The dipole moment μ_z of silanol from energy bounds alone

Silanol, H₄OSi, has the SMILES O[SiH3], whose order numbers its heavy atoms. The conformer taken has these (x, y, z) in Å and their images under x → −x: O1 (0, −0.06, −1.27), Si2 (0, −0.16, 0.38), H on O1 (0, 0.81, −1.67), H on Si2 (−1.21, −0.90, 0.81), H on Si2 (0, 1.21, 0.95). Ĥ is the Coulomb Hamiltonian of 8 electrons (18 more are frozen) in 7 orbitals: 2a″² 9a′² 10a′² 3a″² of Hartree–Fock (RHF) in cc-pVDZ, and the span of their 3 most occupied MP2 natural virtuals. Its rounded integrals define a finite-basis problem, not the continuum one. Energies are in mEh, with totals counted from E(RHF) = −366.151 Eh. The Fock levels are 2a″ −549 (62% on O1), 9a′ −548 (62% on O1), 10a′ −471 (59% on H), 3a″ −450 (52% on H), 11a′ 508 (52% on Si2), 4a″ 791 and 12a′ 807. Percentages are uncertified weights of orbitals on atoms (all H together) and, below, of vectors in excitations i → a of the RHF determinant (only the largest are listed).

ψ is the lowest of 254 ¹A′ states (in Cs), and A is the dipole moment μ_z, Σqz over all charges q, about the centre of nuclear charge (in D). Operators are projected on these states. Enclose ⟨A⟩ in ψ from the concavity of the lowest energy of Ĥ + λA, using a sharp floor under the second level and these trial states, found anew at each λ in fixed orbitals: configuration interaction truncated by excitation rank. Bounds are rounded outwards. Widths are taken from the printed bounds; other table entries, intermediate steps and diagnostics use unrounded values.

As exceptions, the worked example's bounds on ⟨A⟩, its δ, each λ* and ratios quoted in the text come from the printed numbers. The Ritz bound U is rounded up, and Temple's L down.

Shell by shell, RHF gives −0.364 (frozen electrons) + 2×2.365 (2a″) + 2×2.241 (9a′) − 2×2.880 (10a′) − 2×1.428 (3a″) ≈ 0.23. A's spectrum lies between A₋ = −23.4 and A₊ = 28.1. With ψ as a trial state, the lowest ¹A′ level of Ĥ + λ(A − 0.2) obeys E₀(λ) ≤ E₀(0) + λ(⟨A⟩ − 0.2). So ⟨A⟩ is enclosed by a Ritz bound U ≥ E₀(0) and Temple's L = E − σ²/(β − E) ≤ E₀(±λ), where E and σ are a trial state's mean energy and spread. β is the second level (at λ = 0, 94% 10a′ → 11a′) rounded down, and is proved by an untimed Cholesky factorization after lifting the lowest state. λ is in mEh per D.

CISDT (131 functions) has U = −42.33. At λ = 20, L = −45.810 − 46.787²/(585 + 45.810) ≈ −49.3, so ⟨A⟩ ≥ 0.2 + (−49.28 + 42.33)/20 ≈ −0.15. At λ = −20, L = −45.047 − 42.811²/(674 + 45.047) ≈ −47.60, so ⟨A⟩ ≤ 0.2 + (−42.33 + 47.60)/20 ≈ 0.47.
λ | E | σ | β | L | ⟨A⟩
−100 | −155.60 | 29.2 | 305 | −157.46 | ≤ 1.36
−50 | −63.42 | 37.8 | 627 | −65.50 | ≤ 0.67
−20 | −45.05 | 42.8 | 674 | −47.60 | ≤ 0.47
−10 | −42.86 | 44.1 | 674 | −45.58 | ≤ 0.53
−5 | −42.40 | 44.7 | 673 | −45.20 | ≤ 0.78
0 | −42.34 | 45.2 | 671 | −45.21 | –
5 | −42.66 | 45.7 | 664 | −45.62 | ≥ −0.46
10 | −43.35 | 46.1 | 647 | −46.44 | ≥ −0.22
20 | −45.81 | 46.8 | 585 | −49.28 | ≥ −0.15
50 | −61.20 | 47.5 | 366 | −66.49 | ≥ −0.29
100 | −112.71 | 45.2 | −23 | −135.45 | ≥ −0.74

Summed over excited states, the uncertified curvature −E₀″(0) is χ = 2×0.463²/714 (94% 10a′ → 11a′) + 2×0.881²/998 (69% 10a′ → 12a′) + 2×1.89²/1012 (52% 3a″ → 4a″) + 2×1.87²/1211 (48% 9a′ → 12a′) + … ≈ 0.0153. If the uncertainty δ = U − L(0) = 2.88 and χ stayed constant, ±λ would give a width of 2δ/λ + χλ, which is least, 0.59, at λ* = √(5.76/0.0153) ≈ 19. Of the actual 0.62, rounding aside, about 51% comes from curvature, 40% from the errors of L and the rest from the error of U.

For each trial space, trying round λ in a range set by λ*, the excitation gap and A's spread, and with the width in units of 0.0605, the distance from RHF's 0.2312 to the uncertified true 0.1707:
trial | dimension | ms each | δ | λ* | best λ tried | lower | upper | width
RHF | 1 | <0.1 | 130 | 130 | ±50 | −6.1 | 3.9 | 170
CISD | 49 | 0.3 | 3.8 | 22 | ±20 | −0.19 | 0.58 | 13
CISDT | 131 | 0.6 | 2.9 | 19 | ±20 | −0.15 | 0.47 | 10
CISDTQ | 218 | 2 | 0.023 | 1.7 | ±2 | 0.143 | 0.199 | 0.93
CISDTQ5 | 248 | 2 | 0.013 | 1.3 | ±1 | 0.149 | 0.192 | 0.71

From CISDT to CISDTQ5, δ shrinks 220-fold and the width 14-fold. The RHF value, 0.2312, is first excluded by CISDTQ, and CISDTQ5 proves that correlation in this space lowers ⟨A⟩ by 0.039 to 0.083 D. ⟨A⟩ is positive, as CISDTQ is the first to prove. Of the uncertified shift, −0.0605, changes of occupation (chiefly 2a″ −0.012, 9a′ −0.012, 3a″ −0.013, 4a″ +0.017 and 12a′ +0.015) supply 0.0145. The other −0.0750 is off-diagonal, A_pq times the density matrix, with its largest terms from 2a″–3a″ (2×4.23×(−0.00428) ≈ −0.036), 9a′–10a′ (2×2.92×(−0.00481) ≈ −0.028) and 3a″–4a″ (2×1.44×(−0.00700) ≈ −0.020).

Varying O1–Si2 (moving its two sides rigidly), with new orbitals, CISDTQ5 gives:
O1–Si2 | RHF value | β − U | δ | λ | lower | upper
1.40 Å | −1.007 | 701 | 0.0048 | ±1 | −1.053 | −1.027
1.65 Å | 0.231 | 714 | 0.013 | ±1 | 0.149 | 0.192
1.90 Å | 1.383 | 694 | 0.019 | ±1 | 1.246 | 1.305
2.20 Å | 2.611 | 573 | 0.031 | ±1 | 2.33 | 2.44
2.60 Å | 3.905 | 380 | 0.070 | ±1 | 3.00 | 3.25

So ⟨A⟩ rises at each step from 1.40 Å to 2.60 Å, and it has opposite signs at 1.40 Å and 1.65 Å.